Lowest energy at 4 flux quanta per cell in a hexagonal lattice with plane group p6mm

A spinless charge in the infinite plane has H = (−i∇ − A)² + V, with

V = −0.1 C₁ − 0.2 C₂ + 0.1 C₃
C₁ = cos(2x − y) + cos(x − 2y) + cos(x + y)
C₂ = cos 2x + cos 2y + cos(2x − 2y)
C₃ = cos(3x − 2y) + cos(3x − y) + cos(2x − 3y) + cos(2x + y) + cos(x − 3y) + cos(x + 2y)

The coordinates are the phases bᵢ·r of the cell's reciprocal basis, so ∇² = ∂x² + ∂x∂y + ∂y², with energies in units of ħ²b₁²/2m. Reciprocal vectors G = (h, j) have integer entries, and |G|² = h² + hj + j². Lengths are in units of 1/b₁. The field B = curl A is uniform, and B times the cell's area is 2π × 4. Bound the bottom E₀ of the spectrum.

Bounds are rounded outwards (lower ones down, upper ones up) unless marked ≈, and the factors exp(−X/2) and √(1 − exp(−X)) below are rounded up. Percentages come from the printed numbers.

The cell's area is 4π²/√0.75, so B ≈ 0.5513289, and without V the Landau levels are (2n + 1)B. Term by term V ≥ −(0.1×3 + 0.2×3 + 0.1×6) = −1.5, and subdividing the cell proves V ≥ v = −0.701. Hence E₀ ≥ B + v ≥ −0.150. By the diamagnetic inequality, E₀ is also at least its value with no field, which plane waves put above −0.025. To mix the two, let K = (−i∇ − A)² ≥ B and write H = 0.8K + (0.2K + V). The bracket is at least the bottom of −0.2∇² + V, which plane waves put above −0.114. So E₀ ≥ 0.8B − 0.114 ≥ 0.327, better than either.

Let P project on the lowest Landau level. It turns a wave exp(iG·r) into exp(−X/2) times a unitary, with X = |G|²/2B. These are the waves of V and V²:

wave | G² | sum of coefficients' sizes ≤ | X | exp(−X/2) ≤
C₁ | 3 | 3 | 2.72 | 0.257
C₂ | 4 | 3 | 3.628 | 0.164
C₃ | 7 | 6 | 6.35 | 0.042
C₄ = cos x + cos y + cos(x − y) | 1 | 3 | 0.907 | 0.636
C₅ = cos 3x + cos 3y + cos(3x − 3y) | 9 | 3 | 8.16 | 0.017
C₆ = cos(4x − 2y) + cos(2x − 4y) + cos(2x + 2y) | 12 | 3 | 10.9 | 0.005
C₇ = cos(4x − 3y) + cos(4x − y) + cos(3x − 4y) + cos(3x + y) + cos(x − 4y) + cos(x + 3y) | 13 | 6 | 11.8 | 0.003
C₈ = cos 4x + cos 4y + cos(4x − 4y) | 16 | 3 | 14.5 | 0.001
C₉ = cos(5x − 3y) + cos(5x − 2y) + cos(3x − 5y) + cos(3x + 2y) + cos(2x − 5y) + cos(2x + 3y) | 19 | 6 | 17.2 | 0.001
C₁₀ = cos(5x − 4y) + cos(5x − y) + cos(4x − 5y) + cos(4x + y) + cos(x − 5y) + cos(x + 4y) | 21 | 6 | 19.0 | 0.001
C₁₁ = cos 5x + cos 5y + cos(5x − 5y) | 25 | 3 | 22.7 | 0.001
C₁₂ = cos(6x − 3y) + cos(3x − 6y) + cos(3x + 3y) | 27 | 3 | 24.5 | 0.001
C₁₃ = cos(6x − 4y) + cos(6x − 2y) + cos(4x − 6y) + cos(4x + 2y) + cos(2x − 6y) + cos(2x + 4y) | 28 | 6 | 25.4 | 0.001

So ‖PVP‖ ≤ 0.3×0.257 + 0.6×0.164 + 0.6×0.042 = 0.2007. Each wave leaks out of the level with amplitude √(1 − exp(−X)), so the squared coupling to higher levels is at most (0.3×0.967 + 0.6×0.987 + 0.6×1)² ≤ 2.198. It's also at most ‖PV²P‖, and
V² = 0.105 − 0.02 C₁ + 0.02 C₂ + 0.02 C₃ − 0.01 C₄ − 0.03 C₅ + 0.055 C₆ − 0.01 C₇ + 0.01 C₈ − 0.03 C₉ − 0.01 C₁₀ + 0.01 C₁₁ + 0.01 C₁₂ + 0.005 C₁₃
makes that at most 0.105 + 0.06×0.257 + 0.06×0.164 + 0.12×0.042 + 0.03×0.636 + 0.09×0.017 + 0.165×0.005 + 0.06×0.003 + 0.03×0.001 + 0.18×0.001 + 0.06×0.001 + 0.03×0.001 + 0.03×0.001 + 0.03×0.001 ≤ 0.158. The two blocks of H are at least B − 0.2007 ≥ 0.3506 and 3B + v ≥ 0.9529. The 2×2 matrix with that diagonal and squared coupling 0.158 gives E₀ ≥ 0.153, which is no improvement. From above, the level's Gaussian state damps each wave by exp(−X). Centred at (0, 0)π, where C₁ ≈ 3.00, C₂ ≈ 3.00 and C₃ ≈ 6.00, it gives E₀ ≤ 0.517.

The unitaries for (1, 0) and (0, 1) commute up to exp(±2πi × 1/4), so they reduce to 4×4 clock and shift matrices, times phases exp(iθ₁) and exp(iθ₂). Now let P keep N levels. At each θ, Ritz's method gives an upper bound. Any E < (2N + 1)B + v is a lower one if no eigenvalue falls below it on subtracting [PV²P − (PVP)²]/[(2N + 1)B + v − E] (Schur). The best state's energy is stationary in θ, so a grid of half-spacing δ misses it by at most ½Σ|V(G)|(|h| + |j|)²δ² ≈ 8.50δ², an allowance that the lower bounds include.

N | (2N + 1)B + v | E₀ ≥ | E₀ ≤ | width/(B − E₀) | allowance for θ | time
1 | 0.95 | 0.309 | 0.471 | 158% | 0.0018 | 1.3 s
2 | 2.06 | 0.406 | 0.471 | 63% | 0.0018 | 0.9 s
4 | 4.26 | 0.441 | 0.461 | 19% | 0.00020 | 1.9 s
8 | 8.67 | 0.4481 | 0.4525 | 4.3% | 2.2×10⁻⁵ | 4.1 s
20 | 21.90 | 0.448584 | 0.448609 | 0.024% | 2.2×10⁻⁵ | 17 s

So 0.448584 ≤ E₀ ≤ 0.448609, and the lattice lowers the energy by between 0.102719 and 0.102745. The lowest level's upper bound alone finds 78% of the proved 0.102719. At other fields:

flux quanta | B | E₀ | B − E₀
0 | 0 | [−0.025, −0.024] | [0.024, 0.025]
2 | 0.2757 | [0.215, 0.224] | [0.051, 0.061]
4 | 0.5513289 | [0.448584, 0.448609] | [0.102719, 0.102745]
8 | 1.1027 | [0.921, 0.922] | [0.180, 0.182]